A nuclear rotor with two frozen quasiparticles at spin 21: bounds from sums of squares

A rigid core with rotational constants a_k = 4, 3, 12 carries a fixed angular momentum j = (11/2, 0, 13/2). Its energy is Σ a_k (S_k − j_k)², less the constant 628. On the 43 states of S = 21, with [S_x, S_y] = iS_z,
H = 4 S_x² + 3 S_y² + 12 S_z² − 44 S_x − 156 S_z.
Bound the lowest eigenvalue E.

Bounds are rounded outwards (lower ones down, upper ones up). Gaps and percentages come from the printed numbers, unless stated otherwise.

A coherent state along the unit vector n has ⟨S_x²⟩ = 430.5 n_x² + 10.5, so ⟨H⟩ = 1722 n_x² + 1291.5 n_y² + 5166 n_z² − 924 n_x − 3276 n_z + 199.5. At n = (√0.8319, 0, 0.41), E ≤ 314.6. At the unrounded minimum the curvatures of ⟨H⟩/S are 7.349 and 320.0, so harmonic fluctuations would lower its 314.43 by (√320.0 − √7.349)²/4, to 256.84 (uncertified). With m the projection on the unrounded best n, the states m = 20 and 19 lie 164 and 324 above m = 21, and |⟨21|H|19⟩| ≈ 112. Mixing m ≥ 19 gives E ≤ 279.26, m ≥ 17 gives E ≤ 267.75, m ≥ 13 gives E ≤ 260.73 and m ≥ 5 gives E ≤ 258.75.

Berezin–Lieb. H is an integral over coherent-state projectors, which resolve the identity, of a function found by S_x → 22 n_x and S_x² → 22·22.5 n_x² − 11. So E is at least that function's minimum on the sphere. The function is 1980 n_x² + 1485 n_y² + 5940 n_z² − 968 n_x − 3432 n_z − 209. Adding −1455.3 (n² − 1) and completing squares, E ≥ −209 + 1455.3 − 484²/524.7 − 1716²/4484.7 ≥ 143.2.

Real squares. Adding −2.9 times the Casimir S_x² + S_y² + S_z² = 462 gives H − 1339.8 = 1.1 S_x² + 0.1 S_y² + 9.1 S_z² − 44 S_x − 156 S_z. Completing each square, E ≥ 1339.8 − 22²/1.1 − 78²/9.1 ≥ 231.2. Equality would need the sharp values S_x = 20, S_y = 0 and S_z ≈ 8.57, against ΔS_y ΔS_z ≥ |⟨S_x⟩|/2 = 10.

Complex squares are positive too, and bring in the commutators:
A = 1.19 S_x + 0.08 iS_y − 21.35, A†A = 1.4161 S_x² + 0.0064 S_y² − 50.813 S_x − 0.0952 S_z + 455.8225,
B = 9.19 S_z − 1.3 iS_y − 77.96, B†B = 1.69 S_y² + 84.4561 S_z² − 11.947 S_x − 1432.9048 S_z + 6077.7616.
With −2.81 times the Casimir,
H − 1298.22 = 1.19 S_x² + 0.19 S_y² + 9.19 S_z² − 44 S_x − 156 S_z = A†A/1.19 + B†B/9.19 + r S_y² − 21.35²/1.19 − 77.96²/9.19,
where r = 0.19 − 0.08²/1.19 − 1.3²/9.19 ≈ 0.00073 > 0. So E ≥ 1298.22 − 21.35²/1.19 − 77.96²/9.19 ≥ 253.83.

Diagonalization gives E ≤ 258.7362, which is about 55.7 below the best coherent state's 314.43. Gaps are shares of that 55.7. The ground state's unrounded moments give ⟨A†A/1.19⟩ ≈ 3.7, ⟨B†B/9.19⟩ ≈ 1.2 and ⟨r S_y²⟩ ≈ 0.036. The harmonic estimate is too low by 3.4%. The best sums of squares of polynomials of degree d in the spin give these bounds, beside the (uncertified) moments of their dual solutions. Each row has its own certificate, which isn't printed, so d = 1 can beat the rounded squares above.
d | operators | E ≥ | gap | ⟨S_x²⟩ | ⟨S_y²⟩ | ⟨S_z²⟩ | ⟨S_x⟩ | ⟨S_z⟩ | time
1 | 4 | 253.8835 | 8.7% | 324.53 | 64.18 | 73.29 | 18.01 | 8.49 | 20 ms
2 | 9 | 258.7302 | 0.011% | 338.19 | 49.75 | 74.06 | 18.30 | 8.51 | 40 ms
3 | 16 | 258.7361 | 0.00018% | 338.24 | 49.70 | 74.06 | 18.30 | 8.51 | 0.1 s
exact | – | 258.7361 | – | 338.24 | 49.70 | 74.06 | 18.30 | 8.51 | –

For other spins, with the linear terms multiplied by S/21, the energy, that scale and each method's gap are below. The row S = 21 uses the figures above, and the others unrounded ones.
S | E ≤ | scale | Berezin–Lieb | real squares | d = 1 | d = 2
5 | 32.3 | 11.4 | 289% | 70% | 26% | 0.050%
21/2 | 88.1 | 26.3 | 233% | 57% | 15% | 0.018%
21 | 258.8 | 55.7 | 207% | 49% | 8.7% | 0.011%
42 | 855.6 | 116 | 193% | 44% | 5.1% | ≤0.01%
84 | 3074.2 | 237 | 184% | 41% | 2.9% | ≤0.01%